Weighted Anderson clusters for the spin-1 Heisenberg tetramerized chain

Each cell n ∈ ℤ has spins aₙ, bₙ, cₙ and dₙ of length 1 (ħ = 1), and

H = Σₙ [aₙ·bₙ + bₙ·cₙ + cₙ·dₙ + 2 dₙ·aₙ₊₁].

Bound the ground-state energy per cell, e, by sharing each coupling among its copies in a finite cluster, equally and then optimally.

Gaps and percentage ranges come from the printed, rounded bounds, and the ranges are rounded outwards (lower ends down, upper ends up).

If the translates of K add up to H, then e is at least K's lowest level. All bounds are verified and rounded outwards. On the consecutive sites b₁, c₁, d₁, a₂, b₂ (written b₁…b₂), equal shares give

K = a₂·b₂ + b₁·c₁ + c₁·d₁ + 2 d₁·a₂.

The lowest sectors of K begin at −6.724 for total spin 0 (6 multiplets), −7.3074 for 1 (15), −5.895 for 2 (15) and −3.707 for 3 (10). So e ≥ −7.308.

On a₁…b₂, equal shares give

K = (1/2) (a₁·b₁ + a₂·b₂) + b₁·c₁ + c₁·d₁ + 2 d₁·a₂.

The lowest sectors of K begin at −7.338 for total spin 0 (15 multiplets), −7.222 for 1 (36), −6.809 for 2 (40) and −5.444 for 3 (29). So e ≥ −7.338.

The lowest multiplet has ⟨a₁·b₁⟩ = −1.43 and ⟨a₂·b₂⟩ = −1.20. To first order, moving part of a positive coupling to a copy with a higher mean raises the level. Optimizing and rounding gives

K = 0.2 a₁·b₁ + 0.8 a₂·b₂ + b₁·c₁ + c₁·d₁ + 2 d₁·a₂.

The lowest sectors of K begin at −7.2982 for total spin 0, −7.216 for 1, −6.969 for 2 and −5.628 for 3. So e ≥ −7.299.

Matrix-product states of bond dimension χ give e ≤ −6.800 (χ = 2), −7.015 (χ = 4), −7.108 (χ = 8), −7.111 (χ = 16) and −7.112 (χ = 32 to 48). For 8 of the 16 clusters tried, picked by their results, the table has the lower bound with equal shares, that level's total spin, and the bound with optimized shares. A gap is the distance to −7.112 as a fraction of |e| ≈ 7.112.

cluster | spins | states | equal shares | total spin | gap | optimized | gap | time
a₁…a₂ | 5 | 243 | −7.543 | 1 | 6.1% | −7.543 | 6.1% | 0.01 s
b₁…b₂ | 5 | 243 | −7.308 | 1 | 2.8% | −7.308 | 2.8% | 0.01 s
c₁…c₂ | 5 | 243 | −7.308 | 1 | 2.8% | −7.308 | 2.8% | 0.01 s
d₁…d₂ | 5 | 243 | −7.543 | 1 | 6.1% | −7.543 | 6.1% | 0.01 s
b₁…c₂ | 6 | 729 | −7.278 | 0 | 2.3% | −7.278 | 2.3% | 0.02 s
a₁…c₂ | 7 | 2187 | −7.341 | 1 | 3.2% | −7.203 | 1.3% | 0.09 s
a₁…d₂ | 8 | 6561 | −7.501 | 0 | 5.5% | −7.202 | 1.3% | 0.3 s
b₁…b₃ | 9 | 19683 | −7.217 | 1 | 1.5% | −7.160 | 0.67% | 0.9 s

So −7.160 ≤ e ≤ −7.112. The lower bound comes from the row b₁…b₃, whose shares are listed below. Optimized, a₁…c₂ already beats the −7.217 of nine spins with equal shares. The cluster a₁…a₂, which cuts d₀·a₁ on the left and a₂·b₂ on the right, leaves an optimized gap of 0.431, which is 2.2 times the 0.196 of b₁…b₂, which cuts a₁·b₁ on the left and b₂·c₂ on the right.

On b₁…b₃, the rounded shares below, listed from left to right, prove e ≥ −7.160. At the optimum, some state of the lowest level gives all copies of a term one mean. The means are uncertified.

term | copies' means at equal shares | new shares | common mean at the optimum | trial state
aₙ·bₙ | −1.14, −1.36 | 0.79, 0.21 | −1.209 | −1.221
bₙ·cₙ | −1.71, −1.49 | 0.19, 0.81 | −1.528 | −1.472
cₙ·dₙ | −1.08, −1.22 | 0.46, 0.54 | −1.191 | −1.221
dₙ·aₙ₊₁ | −1.65, −1.57 | 1.27, 0.73 | −1.615 | −1.599

The classical energy is −5, so fluctuations deepen it by 42.2 to 43.2%. Linear spin-wave theory gives −6.9150, above [−7.160, −7.112].

With coupling J on dₙ·aₙ₊₁, the cluster a₁…b₂ has these rounded best shares. The upper bounds use χ ≤ 16.

J | equal-share bound | shares of aₙ·bₙ | e ≥ | e ≤
0.5 | −5.112 | 0.9, 0.1 | −5.081 | −4.945
1 | −5.765 | 0.5, 0.5 | −5.765 | −5.605
3 | −9.081 | 0, 1 | −8.975 | −8.793
4 | −10.917 | 0, 1 | −10.755 | −10.620